Levels of the one-dimensional well (1 + x²)e^(−x²), from integrals of the potential

On the whole line, H = −d²/dx² − g v(x), with v = (1 + x²)e^(−x²). Write its levels as −κ², with κ₁ > κ₂ > …. Bound κ₁ for g = 0.15, 0.5, 1.3, 2.5, 4 and 12, using only integrals of v and its derivatives. Relative errors are in brackets.

Bounds are rounded outwards (lower ones down, upper ones up). Percentages come from the printed numbers.

The Faddeev–Zakharov trace identities say that Σκ = I₁ + m₀, Σκ³ = I₃ − 3m₂, Σκ⁵ = I₅ + 5m₄ and Σκ⁷ = I₇ − 7m₆. The I are the Korteweg–de Vries integrals below, and mₙ = −∫₀^∞ kⁿ ln|t(k)| dk/π, where t is the transmission amplitude. Since |t| ≤ 1, the mₙ are moments of a positive measure, and dropping them gives bounds that alternate in direction.

Here v′ = −2x³e^(−x²) and v″ = (4x⁴ − 6x²)e^(−x²). Over the whole line, and enclosed in interval arithmetic,
∫v = 3√π/2 ≈ 2.658681
∫v² = 27√2 √π/32 ≈ 2.1149676
∫v³ = 131√3 √π/216 ≈ 1.861886
∫v⁴ = 7881√π/8192 ≈ 1.705165
∫v′² = 15√2 √π/32 ≈ 1.174982
∫vv′² = 65√3 √π/324 ≈ 0.6158911
∫v″² = 33√2 √π/32 ≈ 2.5849604

I₁ = (1/4)∫gv ≈ 0.6646702g
I₃ = (3/16)∫g²v² ≈ 0.3965564g²
I₅ = (5/32)∫(g³v³ − g²v′²/2) ≈ 0.2909197g³ − 0.09179547g²
I₇ = (35/256)∫(g⁴v⁴ − 2g³vv′² + g²v″²/5) ≈ 0.2331280g⁴ − 0.1684077g³ + 0.07068251g²

For g ≤ 1.3 there is exactly one level: I₁ > 0 requires one, a wall at x = 0 removes at most one, and a validated node count finds none on either side of it. So κ₁ lies above I₁ and I₅^(1/5) (if I₅ > 0), and below I₃^(1/3) and I₇^(1/7). Cauchy–Schwarz does better: m₂² ≤ m₀m₄ raises the lower bound, and m₄² ≤ m₂m₆ lowers the upper one. Errors are measured from the middle of the node count's interval.
- g = 0.15: the four integrals are about 0.0997005, 0.00892252, −0.00108354 and 0.00114000. So κ₁ is above 0.099 (41%), and below 0.208 (23%) and 0.380 (125%). Cauchy–Schwarz leaves 0.124 (27%) to 0.196 (16%), and node counting gives 0.1690 < κ₁ < 0.1691.
- g = 0.5: the four integrals are about 0.332335, 0.0991391, 0.0134161 and 0.0111902. So κ₁ is above 0.332 (26%) and 0.422 (5.5%), and below 0.463 (3.7%) and 0.527 (18%). Cauchy–Schwarz leaves 0.432 (3.2%) to 0.4557 (2.1%), and node counting gives 0.44644 < κ₁ < 0.44645.
- g = 1.3: the four integrals are about 0.864071, 0.670180, 0.484016 and 0.415299. So κ₁ is above 0.8640 (0.80%) and 0.8649 (0.69%), and below 0.8752 (0.49%) and 0.883 (1.4%). Cauchy–Schwarz leaves 0.8698 (0.13%) to 0.87141 (0.053%), and node counting gives 0.870946 < κ₁ < 0.870947.

With any number of levels, κ₁³ ≤ I₃, κ₁⁷ ≤ I₇ and κ₁² ≥ I₅/I₃. If κ₁³ has to exceed I₃/2, then κ₁⁵ + (I₃ − κ₁³)^(5/3) ≥ I₅ is stronger.
- g = 2.5: the four integrals are about 1.66168, 2.47848, 3.97190 and 6.91696. So κ₁ is below 1.354 (2.8%) and 1.3183 (0.10%), and above 1.265 (3.9%) and 1.3123 (0.35%). As I₁ exceeds the best upper bound, there are at least two levels. Node counting gives 1.31694 < κ₁ < 1.31695, and numerically κ ≈ 1.317 and 0.5308, whose cubes make up 98% of I₃.
- g = 4: the four integrals are about 2.65868, 6.34490, 17.1501 and 50.0336. So κ₁ is below 1.86 (6.7%) and 1.7489 (0.33%), and above 1.644 (5.7%) and 1.74229 (0.051%). As I₁ exceeds the best upper bound, there are at least two levels. Node counting gives 1.743175 < κ₁ < 1.743176, and numerically κ ≈ 1.7432 and 1.0127, whose cubes make up 99.9% of I₃.
- g = 12: the four integrals are about 7.97604, 57.1041, 489.491 and 4553.31. So κ₁ is below 3.86 (19%) and 3.332 (3.1%), and above 2.92 (9.6%). As I₁ exceeds twice the best upper bound, there are at least three levels. Node counting gives 3.2314 < κ₁ < 3.2315, and numerically κ ≈ 3.2314, 2.6102, 1.7406 and 0.61189, whose cubes make up 99.9% of I₃.